Gap of an XYZ ferromagnet at its factorizing field on the stack of honeycomb layers

Spins ½ sit on the stack of honeycomb layers (each site has 3 in-plane bonds and 2 interlayer bonds). H sums a term h over the bonds: P + (2/3)Q on in-plane bonds and P + Q on interlayer bonds, where P projects on |↑↑⟩ − 3|↓↓⟩ and Q on the singlet. Bound the least nonzero level Δ in the limit of large tori.

All bounds are rounded outwards (lower ones down, upper ones up). The percentage width comes from the printed bounds.

In Pauli matrices, h = 5/12 − (19/60)XX′ − (1/60)YY′ + (1/12)ZZ′ − (1/5)(Z + Z′) on in-plane bonds and h = 1/2 − (2/5)XX′ − (1/10)YY′ − (1/5)(Z + Z′) on interlayer bonds. The two uniform products of |↑⟩ ± (√3/3)|↓⟩ have zero energy, and overlap by 1/2 per site.

Upper bounds. Call one ground state's spin 0 and the orthogonal spin 1. Then h on in-plane bonds gives 01 the energy 19/30 and 11 the energy 2/5, with amplitude −1/30 for 01 ↔ 10 and −√3/5 for 01 ↔ 11; h on interlayer bonds gives 01 the energy 4/5 and 11 the energy 2/5, with amplitude −1/5 for 01 ↔ 10 and −√3/5 for 01 ↔ 11. Waves of a few flips become orthogonal to both ground states on large tori. One flip spread evenly over all sites costs 3 × 3/5 + 2 × 3/5 = 3. The normalized uniform waves of one flip, two on in-plane bonds and two on interlayer bonds have the matrix [[3,−3√2/5,−2√3/5], [−3√2/5,92/15,0], [−2√3/5,0,29/5]], whose lowest level gives Δ ≤ 2.65. Bloch waves of all configurations within 1, 2 moves of one flip (7, 41 per cell, 0.04 s) give 2.65, 2.59, and 86.6% of the best one's weight is on single flips. Allowing up to 4 moves gains nothing in the first 3 digits.

Lower bounds come from H² ≥ γH. In H², products of disjoint bonds are ≥ 0, and adjacent ones obey {h,h′} ≥ −c(h + h′), with c set by the worse parity sector of three spins:
in-plane then in-plane, on ↑↑↑, ↓↓↑, ↓↑↓, ↑↓↓: h + h′ = [[6,−9,0,−9], [−9,37,−10,0], [0,−10,20,−10], [−9,0,−10,37]]/30, {h,h′} = [[18,−117,180,−117], [−117,540,−370,181], [180,−370,200,−370], [−117,181,−370,540]]/900, c = 0.3433 ≤ 0.344
in-plane then interlayer, on ↑↑↑, ↓↓↑, ↓↑↓, ↑↓↓: h + h′ = [[6,−9,0,−9], [−9,42,−15,0], [0,−15,25,−10], [−9,0,−10,37]]/30, {h,h′} = [[6,−54,75,−39], [−54,270,−185,77], [75,−185,100,−140], [−39,77,−140,180]]/300, c = 0.3821 ≤ 0.383
interlayer then interlayer, on ↑↑↑, ↓↓↑, ↓↑↓, ↑↓↓: h + h′ = [[2,−3,0,−3], [−3,14,−5,0], [0,−5,10,−5], [−3,0,−5,14]]/10, {h,h′} = [[1,−9,15,−9], [−9,45,−35,17], [15,−35,25,−35], [−9,17,−35,45]]/50, c = 2/5
Also (2/3)h ≤ h² ≤ h on in-plane bonds and h² = h on interlayer bonds. So the weakest bonds, the in-plane ones, are left with γ = 2/3 − 4 × 0.344 − 4 × 0.383 ≈ −2.2, which proves nothing.

Knabe's argument squares the star of bonds at each site, which counts each adjacent pair once and each h² twice. The star of 5 has gap ≥ 0.522. Then each bond is left with γ = 0.522 + 0.522 − 1, and Δ ≥ 0.044.
The squares of bonds have gap ≥ 0.834 (a root of 75x⁴ − 700x³ + 2254x² − 2904x + 1224). Square each instead, correct the count of h², and pay c for the adjacent pairs left over. Then the weakest bonds, the in-plane ones, are left with γ = 2 × 0.834 − 1 − 4 × 0.344 ≈ −0.71, which proves nothing.

A semidefinite program instead splits H² − γH, sharing out its nearby products and each P and Q among clusters so that every cluster's operator is ≥ 0:
clusters added | shapes so far | unknown weights | Δ ≥ | seconds
three connected sites | 3 | 8 | fails (≈ −2.0) | 0.01
a site with its neighbours and all their mutual bonds | 4 | 15 | 0.138 | 0.04
loops of 4 and 6 sites | 6 | 27 | 0.553 | 0.08
all connected sets of 4 | 16 | 90 | 0.553 | 0.1
all connected sets of 5 | 46 | 449 | 0.674 | 0.9
two loops with a common bond, up to 7 sites | 48 | 477 | 1.00 | 1
Without the products of disjoint bonds, the last row would give 0.138.

So 1.00 ≤ Δ ≤ 2.59, a width of 61% of the upper bound.